14 s and d bosons between the U(5), O(6) and SU(3) limits: the lowest L = 4 level

In the interacting boson model of a nucleus, 14 bosons occupy one s and five d states. With n_d the number of d bosons, d̃_m = (−1)^m d_(−m) and T_k = [d† × d̃] coupled to rank k,
H = 11 n_d − Q·Q, Q = d†s + s†d̃ − 0.8 (√7/2) T₂,
in units of the quadrupole strength. Bound E, the lowest energy with angular momentum L = 4.

After allowing for any numerical error, bounds are rounded outwards (lower ones down, upper ones up), and gaps come from the printed numbers. In the pair matrices, diagonal elements are rounded down, and the others away from zero.

Q = 0.2 Q′ + 0.8 Q″ mixes generators of O(6) and SU(3), so Q·Q = 0.2 Q′·Q′ + 0.8 Q″·Q″ − 0.28 T₂·T₂. In the labels σ of O(6) and τ of O(5), Q′·Q′ = σ(σ + 4) − τ(τ + 3), while Q″·Q″ = C/2 − 3L(L + 1)/8 with the SU(3) Casimir C = λ² + μ² + λμ + 3λ + 3μ, and T₂·T₂ = [4n_d(n_d + 5) − 4τ(τ + 3) + L(L + 1)]/14. So at L = 4, H = f − 0.2 σ(σ + 4) − 0.4 C, with f = 11.4 n_d + 0.08 n_d² + 0.12 τ(τ + 3) + 6.4, and E is at least the sum of the parts' minima. This L allows τ = 2, 3, 4, 5, 6, … with n_d = τ, τ + 2, …, and f is least at n_d = 2, τ = 2. With σ ≤ 14 and C ≤ 28·31 (at λ = 28, μ = 0), E ≥ 30.72 − 50.4 − 347.2 ≥ −366.88. The first two parts both conserve τ, and together are tridiagonal in n_d, since σ(σ + 4) = 14·18 − P†P with P = d̃·d̃ − s². At τ = 2 the diagonal is (6.72, 25.68, 48.48, 75.12, 105.6, 139.92, 178.08) and the off-diagonal −0.2·(√2376, √3960, √4368, √3600, √2040, √456), with no eigenvalue below 1.99. Next, τ = 3 has none below 10.70, τ = 4 none below 20.35 and τ = 5 none below 30.87, nor do the remaining τ. So E ≥ 1.99 − 347.2 ≥ −345.21.

H is also a sum over 91 pairs, once one-body terms are shared among 13 partners. On the pair states (s², d²) of spin 0, (sd, d²) of spin 2 and d² of spin 4, the pair Hamiltonian, rounded so that its lowest eigenvalues can only fall, is [−0.7693, −4.4722; −4.4722, −0.8739], [−1.7016, 2.9934; 2.9934, 1.8461] and 0.7261, with lowest eigenvalues ≥ −5.2942, −3.4073 and 0.7261. So E ≥ 91·(−5.2942) ≥ −481.78. Fixing ⟨L·L⟩ = 20 gives −299.36. That optimum is no state, since its unrounded moments give ⟨|d†s − s†d̃|²⟩ ≈ −218 and ⟨T₃·T₃⟩ ≈ −35.

Squares of one-body operators can't be negative, so they can be subtracted from H first, as can any multiple of L·L − 20, which vanishes in this sector. The best choice, rounded, is O₁†·O₁ + 0.4446 (L·L − 20), with O₁ = −0.198 d†s + 0.273 s†d̃ + 0.049 (√7/2) T₂. The pair matrices become [−0.7017, −4.2304; −4.2304, 4.1281], [−1.9439, 2.9865; 2.9865, 4.1907] and −3.1579, with lowest eigenvalues ≥ −3.158, −3.1577 and −3.1579. So E ≥ 91·(−3.158) ≥ −287.38. Unrounded, the bound is −287.36. Reoptimized, it falls to −288.62 without the squares of rank 2, while any other one kind can be left out to these digits.

The lowest L = 4 states of the three symmetry limits, and diagonalization (508 states), give upper bounds. The relaxations' moments are uncertified.
source | bound on E | ⟨n_d⟩ | ⟨n_d²⟩ | ⟨Q·Q⟩
U(5) vibrator | ≤ −90.87 | 2.00 | 4.00 | 112.88
O(6) γ-soft rotor | ≤ −194.49 | 6.40 | 44.54 | 264.89
SU(3) rotor | ≤ −273.03 | 9.11 | 86.23 | 373.25
diagonalization | ≤ −285.69 | 7.56 | 60.72 | 368.88
with squares (30 ms) | ≥ −287.36 | 7.39 | 62.92 | 368.70
pairs and L·L (20 ms) | ≥ −299.36 | 6.29 | 88.02 | 368.51
So −287.36 ≤ E ≤ −285.69, with the lower bound from the unrounded squares, which aren't printed. Relative to the quadrupole energy 368.88, the gaps are 22% for the separate Casimirs, 16% for the tridiagonal bound, 3.7% for pairs with ⟨L·L⟩ fixed and 0.45% with squares.

Two lower bounds and the upper bound, for even L up to 8:
L | tridiagonal | with squares | E ≤
0 | −365.87 | −296.25 | −294.93
2 | −357.39 | −293.58 | −292.16
4 | −345.21 | −287.36 | −285.69
6 | −329.46 | −277.58 | −275.57
8 | −310.21 | −264.24 | −261.81
E(2) − E(0) lies between 1.35 and 4.09, and the ratio [E(4) − E(0)]/[E(2) − E(0)] between 2.17 and 6.85, which excludes a harmonic vibrator's 2.